A moment bootstrap for the extended Hubbard model on the chain of edge-sharing hexagons at n = 1

Spin-½ electrons move on an infinite one-dimensional lattice with sites A, B, C and D in each cell. Each cell's bonds, with the far end's cell offset in brackets, are of two types:
  α (legs): A–B, C–D, B–A(1), D–C(1), with t = 1
  β (rungs): A–C, with t = 1.5
Coordination numbers are 3 for A and C, and 2 for B and D.

  H = Σ_bonds [−t T_ij + V q_i q_j] + Σ_sites (U/2) q_i²,

with T_ij = Σ_σ (c†_iσ c_jσ + h.c.) and q_i = n_i − 1. Here V = 1 and U = 10. There is n = 1 electron per site, and e is the ground-state energy per site. Which families of operators raise the lower bound on e most?

Bounds on e are rounded outwards (lower ones down, upper ones up). Gaps and percentages come from the rounded bounds.

For any operators O_a, the matrix ⟨O_a† O_b⟩ is positive semidefinite. The expectation values (moments) of a ground state averaged over the symmetries of H, particle–hole included, obey this. So the least energy of all symmetric moments that do, and that have the given density, is a lower bound, which a sum of squares certifies. Sites are named by position, so B1 is site B of cell 1. The equations of motion
  [c↑(A1), H] = −[c↑(B0) + c↑(B1)] + 10(n↓(A1) − ½) c↑(A1) − 1.5 c↑(C1) + [q(B0) + q(B1) + q(C1)] c↑(A1),
  [c↑(B0), H] = −[c↑(A0) + c↑(A1)] + 10(n↓(B0) − ½) c↑(B0) + [q(A0) + q(A1)] c↑(B0)
suggest which O to try.

Positive density matrices on single bonds, kept throughout, give e ≥ −1.4534. At that optimum the amplitudes g = ⟨c†_i↑ c_j↑⟩ around site A have Σg² = 3 × 0.413² ≈ 0.512, above Pauli's limit ⟨n↑⟩(1 − ⟨n↑⟩) = 0.500 × 0.500 ≈ 0.250. Operators are taken from windows: those of radius 0 to 6, counted in bonds, around the site B0 hold 1, 3, 7, 12, 16, 20 and 24 sites. Taking as O every c_i and c†_i in the largest window gives −1.2118. That optimum has Σg² = 3 × 0.27777² ≈ 0.231. The site is empty, spin up, spin down or doubly occupied with probabilities 0.042, 0.458, 0.458 and 0.042, for which Cauchy–Schwarz allows 0.458(√0.042 + √0.042)² ≈ 0.077, so no state has these moments. Adding b_iσ = (2n_i,−σ − 1)c_iσ gives −0.6239. With windows of radius 0, 1, 2, 3, 5 and 6 this bound is −1.4534, −0.9885, −0.6384, −0.6243, −0.6239 and −0.6239.

Upper bounds come from trial states. Uncorrelated sites, filled at random so as to minimize just the on-site terms, have energy 0. A Hartree–Fock state (local spins up to 0.48, hardly any net spin) gives e ≤ −0.3377. Matrix-product states of bond dimension 16, 40 and 100 give e ≤ −0.4074, −0.4178 and −0.4187. A gap is the distance from a lower bound to −0.4187, relative to the energy 0.4187 gained over the uncorrelated sites.

Each round now tries every remaining family and keeps the best. One-site operators fill the window of radius 4, and the others that of radius 3, which has 12 bonds. Here a pair i, j is a bond; a triple i, j, k is any three connected sites; l is two bonds from i; S is the spin. Adjoints and all spin components are included. The 4-site ρ is the density matrix of the sites A0 B0 C0 D0. A ground state also has ⟨[H, O]⟩ = 0, which is tried for number-conserving O of low degree whose equation needs no new moments. Trials above a size limit were skipped. Each entry is the rise of the rounded lower bound, in percent of the distance 0.2052 from −0.6239 to the upper bound, and 0 stands for anything under 0.05.
family | new moments at first | round 1 | round 2 | round 3 | round 4 | round 5 | round 6
{n_i, n_i², S_i, c†_i c_j} | 164 | 20.3 | 6.8 | 0.9 | 0.8 | 0.3 | kept
{c_i c_i, c_i c_j} | 59 | 0 | 0 | 0 | 0 | 0.1 | 0.2
q_i c_j | 110 | 39.1 | 14.1 | kept | kept | kept | kept
S_i c_j | 138 | 61.9 | kept | kept | kept | kept | kept
c†_i c_j c_j | 109 | 4.2 | 0.1 | 3.5 | 3.0 | kept | kept
S_i S_j | 54 | 0 | 0 | 0 | 0 | 0 | 0.2
q_i q_j | 22 | 0 | 0 | 0 | 0 | 0 | 0
c†_i c_j c_k | 852 | 12.0 | 4.5 | not tried | not tried | not tried | not tried
q_i q_j c_k | 400 | 0 | 0 | 0.3 | 0.3 | not tried | not tried
c_i c_j c_k | 106 | 0 | 0 | 2.2 | 0 | 0 | 0
S_i c_l | 268 | 12.5 | 5.4 | 6.0 | kept | kept | kept
4-site ρ | 264 | 9.7 | 3.6 | 2.1 | 0.3 | 0.2 | 0.2
⟨[H, O]⟩ = 0 | 0 | no equations | no equations | 0 | 0.2 | 0.3 | 0.4
Once q_i c_j is in, the gain from c†_i c_j c_j grows from 0.1% to 3.5%. Once q_i c_j is in, the gain from c_i c_j c_k grows from 0% to 2.2%.

In the ladder each row adds to those above it. The last columns are some uncertified means at one optimum. Sums and limits use their unrounded values.
added | moments | largest matrix | seconds for this solve alone | lower bound | gap | q_i² on A and C | q_i² on B and D | T_ij on α | q_i q_j on α | T_ij on β | Σg² | its Cauchy–Schwarz limit
bonds only | 14 | 4 | <0.1 | −1.4534 | 247% | 0.218 | 0.218 | 1.653 | −0.218 | 1.653 | 0.512 | 0.171
c_i | 30 | 24 | <0.1 | −1.2118 | 189% | 0.084 | 0.084 | 1.111 | −0.084 | 1.111 | 0.231 | 0.077
b_i | 69 | 48 | <0.1 | −0.6239 | 49% | 0.135 | 0.079 | 0.724 | −0.079 | 0.860 | 0.112 | 0.117
S_i c_j | 207 | 72 | 0.1 | −0.4968 | 19% | 0.127 | 0.075 | 0.622 | −0.063 | 0.786 | 0.087 | 0.111
q_i c_j | 362 | 96 | 0.1 | −0.4678 | 12% | 0.118 | 0.064 | 0.570 | −0.036 | 0.802 | 0.081 | 0.104
S_i c_l | 816 | 132 | 0.8 | −0.4554 | 8.8% | 0.116 | 0.062 | 0.555 | −0.035 | 0.787 | 0.077 | 0.102
c†_i c_j c_j | 1083 | 156 | 1 | −0.4493 | 7.3% | 0.114 | 0.061 | 0.547 | −0.031 | 0.788 | 0.076 | 0.101
{n_i, n_i², S_i, c†_i c_j} | 1221 | 156 | 2 | −0.4487 | 7.2% | 0.114 | 0.061 | 0.547 | −0.030 | 0.786 | 0.076 | 0.101
⟨[H, O]⟩ = 0 | 1221 | 156 | 2 | −0.4479 | 7.0% | 0.115 | 0.060 | 0.545 | −0.029 | 0.787 | 0.076 | 0.102
A spin with three neighbours has Σ_j S_i·S_j ≥ −1.25. In the row 'b_i', site A holds a spin with probability 0.865, which allows −1.081, yet the sum is −1.385. The later rows respect this to 0.01 at that site.

From the bound −0.4479 after round 6, leaving out c_i costs 0.0781; b_i costs 0.0456; S_i c_j costs 0.0420; q_i c_j costs 0.0167; S_i c_l costs 0.0107; c†_i c_j c_j costs 0.0041; {n_i, n_i², S_i, c†_i c_j} costs 0.0008; ⟨[H, O]⟩ = 0 costs 0.0008.

The gap 0.0292 of the best bound splits among the terms of H by the difference of their uncertified means:
term | coefficient per site | mean in the bound | in the best trial state | part of the gap
q_i² on A and C | 2.5 | 0.1148 | 0.1106 | −0.0105
q_i² on B and D | 2.5 | 0.0597 | 0.0524 | −0.0183
T_ij on α bonds | −1 | 0.5452 | 0.4805 | 0.0647
q_i q_j on α bonds | 1 | −0.0293 | −0.0237 | 0.0056
T_ij on β bonds | −0.375 | 0.7871 | 0.8196 | −0.0122
q_i q_j on β bonds | 0.25 | −0.0574 | −0.0586 | −0.0003
These approximate parts add up to 0.0290.

Result: −0.4479 ≤ e ≤ −0.4187, a gap of 7.0%. The best mean-field energy found, −0.3377, is too high by 0.0810 to 0.1102.